Bounds on the magnetization curve of the spin-1/2 Heisenberg antiferromagnet on the maple-leaf lattice with the diameters of its hexagons, J = (1/4, 1, 1, 2/3)

Spins 1/2 sit on the infinite maple-leaf lattice with the diameters of its hexagons. Its 2D cell has six sites (A1 to A6), and A4(1,1) is A4 shifted by (1,1) cells. Each cell's 18 bonds form four symmetry classes:
class 1, J₁ = 1/4: A1–A3, A1–A6, A2–A4, A2–A5, A3–A6, A4–A5 (making triangles)
class 2, J₂ = 1: A1–A2, A3–A4(1,1), A5–A6(0,−1) (making dimers)
class 3, J₃ = 1: A1–A4(1,1), A1–A5, A2–A3(−1,−1), A2–A6, A3–A5(0,1), A4–A6(0,−1) (making hexagons)
class 4, J₄ = 2/3: A1–A2(1,0), A3–A4(1,2), A5–A6(1,0) (diameters, making dimers)
H = Σ J Sᵢ·Sⱼ − h Σ Sᶻᵢ counts each bond once, with ħ = 1. Bound the ground-state energy per site e at every h ≥ 0, and the field h* at which all spins become polarized.

Decimal bounds and ranges are rounded outwards (lower ends down, upper ends up). Gaps and the trial energy's size come from the rounded bounds.

Let c₁, c₂, c₃, c₄ be the mean of ⟨S·S⟩ over each class, and m that of ⟨Sᶻ⟩. Then e = (1/4)c₁ + (1/2)c₂ + c₃ + (1/3)c₄ − hm. A piece with total spin T has Tᶻ ≤ T, so any rising line under its levels, plotted against T, is an operator inequality in Tᶻ. Averaged over the piece's symmetry copies, it holds for these means in any state. S₁, S₂, … are a piece's spins as listed, and a sum of spins shares its letter with its quantum number.

The bond A1–A3 has levels −3/4, 1/4 at T = 0, 1, so c₁ ≥ max[−3/4, 2m − 3/4].
The bond A1–A2 likewise gives c₂ ≥ max[−3/4, 2m − 3/4].
The bond A1–A4(1,1) likewise gives c₃ ≥ max[−3/4, 2m − 3/4].
The bond A1–A2(1,0) likewise gives c₄ ≥ max[−3/4, 2m − 3/4].
(a) On the triangle {A1, A2, A5}, T = S₁+S₂+S₃ gives S₁·S₂ + S₁·S₃ + S₂·S₃ = (1/2)T(T+1) − 9/8. Its lowest level for each T is −3/4, 3/4 at T = 1/2, 3/2, and Tᶻ averages to 3m. So
  c₁ + c₂ + c₃ ≥ max[−3/4, (9/2)m − 3/2].
(b) On the complete bipartite graph of 2 + 3 sites {A1, A3(0,−1), A5, A2(1,0), A4(1,1)}, K = S₁+S₂, L = S₃+S₄+S₅ and T = K+L give K·L = (1/2)T(T+1) − (1/2)L(L+1) − (1/2)K(K+1). Its lowest level for each T is −5/2, −1, 3/2 at T = 1/2, 3/2, 5/2, and Tᶻ averages to 5m. So
  4c₃ + 2c₄ ≥ max[−5/2, (15/2)m − 13/4, (25/2)m − 19/4].
(c) On the 5-site piece {A1, A2(1,0), A4(1,1), A2, A5}, K = S₄+S₅, L = S₂+S₃+K and T = S₁+L give 2S₁·L + S₄·S₅ = T(T+1) − L(L+1) + (1/2)K(K+1) − 3/2. Its lowest level for each T is −11/4, −11/4, 9/4 at T = 1/2, 3/2, 5/2, and Tᶻ averages to 5m. So
  c₁ + 2c₂ + 4c₃ + 2c₄ ≥ max[−11/4, 25m − 41/4].

Minimizing e under these, with c₁ ≤ 1/4, c₂ ≤ 1/4, c₃ ≤ 1/4, c₄ ≤ 1/4 and |m| ≤ 1/2, gives a broken line:
h | optimal c₁, c₂, c₃, c₄ | optimal m | e ≥
0 to 1/3 | 1/4, −1/4, −3/4, 1/4 | 0 | −35/48
1/3 to 2/3 | 1/4, −1/2, −1/2, 0 | 1/8 | −11/16 − (1/8)h
2/3 to 73/24 | 1/12, −5/12, −5/12, −1/6 | 1/6 | −95/144 − (1/6)h
73/24 to 91/24 | 5/36, −7/36, −7/36, −7/36 | 5/18 | −139/432 − (5/18)h
above 91/24 | 1/4, 1/4, 1/4, 1/4 | 1/2 | 25/48 − (1/2)h
As e is concave in h, and its slope is at least −1/2, only the corners need proof, each by a positive combination of the inequalities:
  h = 0: e = (1/6)(−c₁) + (1/3)(c₁ + c₂ + c₃) + (1/6)(2c₃ + c₄) + (1/12)(c₁ + 2c₂ + 4c₃ + 2c₄) ≥ −1/24 − 1/4 − 5/24 − 11/48 = −35/48
  h = 1/3: e = (1/12)(−c₁) + (1/6)(c₃ − 2m) + (1/6)(c₁ + c₂ + c₃) + (1/6)(c₁ + 2c₂ + 4c₃ + 2c₄) ≥ −1/48 − 1/8 − 1/8 − 11/24 = −35/48
  h = 2/3: e = (1/12)(c₂ − 2m) + (1/4)(c₃ − 2m) + (1/12)(c₁ + c₂ + c₃) + (1/6)(c₁ + 2c₂ + 4c₃ + 2c₄) ≥ −1/16 − 3/16 − 1/16 − 11/24 = −37/48
  h = 73/24: e = (1/4)(c₂ − 2m) + (1/12)(c₃ − 2m) + (1/8)(2c₁ + 2c₂ + 2c₃ − 9m) + (1/12)(8c₃ + 4c₄ − 15m) ≥ −3/16 − 1/16 − 3/8 − 13/24 = −7/6
  h = 91/24: e = (1/4)(c₂ − 2m) + (3/4)(c₃ − 2m) + (1/3)(c₄ − 2m) + (1/8)(2c₁ + 2c₂ + 2c₃ − 9m) ≥ −3/16 − 9/16 − 1/4 − 3/8 = −11/8

Trial states give upper bounds. In the cone state the spins have azimuth 0° at A1, 180° at A2, 0° at A3, 180° at A4, 180° at A5, 0° at A6 in every cell, and one polar angle θ. So e ≤ −(19/48) sin²θ + (25/48) cos²θ − (1/2)h cos θ, which is least at cos θ = (3/11)h, up to 1.
State 1 has A1, A3 and A6 down and the rest up: c₁ = 1/4, c₂ = −1/4, c₃ = −1/4, c₄ = −1/4 and m = 0, so e ≤ −19/48.
State 2 has all spins up: c₁ = 1/4, c₂ = 1/4, c₃ = 1/4, c₄ = 1/4 and m = 1/2, so e ≤ 25/48 − (1/2)h.

The pieces are added one at a time below. Gaps are relative to 0.395, the size of the trial energy at h = 0. The last column is what the inequalities allow once e is at most the trial energy, before that is rounded.
h | e ≥ from bonds | with (a) | with (b) | with (c) | e ≤ | gap | m over its saturated value
0 | −1.563 | −1.063 | −0.813 | −0.730 | −0.395 (state 1) | 85% | ≤ 0.51
1 | −1.563 | −1.063 | −0.880 | −0.827 | −0.464 (cone) | 92% | ≤ 0.66
2 | −1.563 | −1.105 | −0.994 | −0.994 | −0.668 (cone) | 83% | ≤ 0.79
3 | −1.563 | −1.244 | −1.160 | −1.160 | −1.009 (cone) | 38% | 0.21 to 0.93

Above h = 91/24 the lower bound equals the polarized state's energy, so h* ≤ 91/24. The cone is lower than that state up to h = 11/3. So 3.666 ≤ h* ≤ 3.792.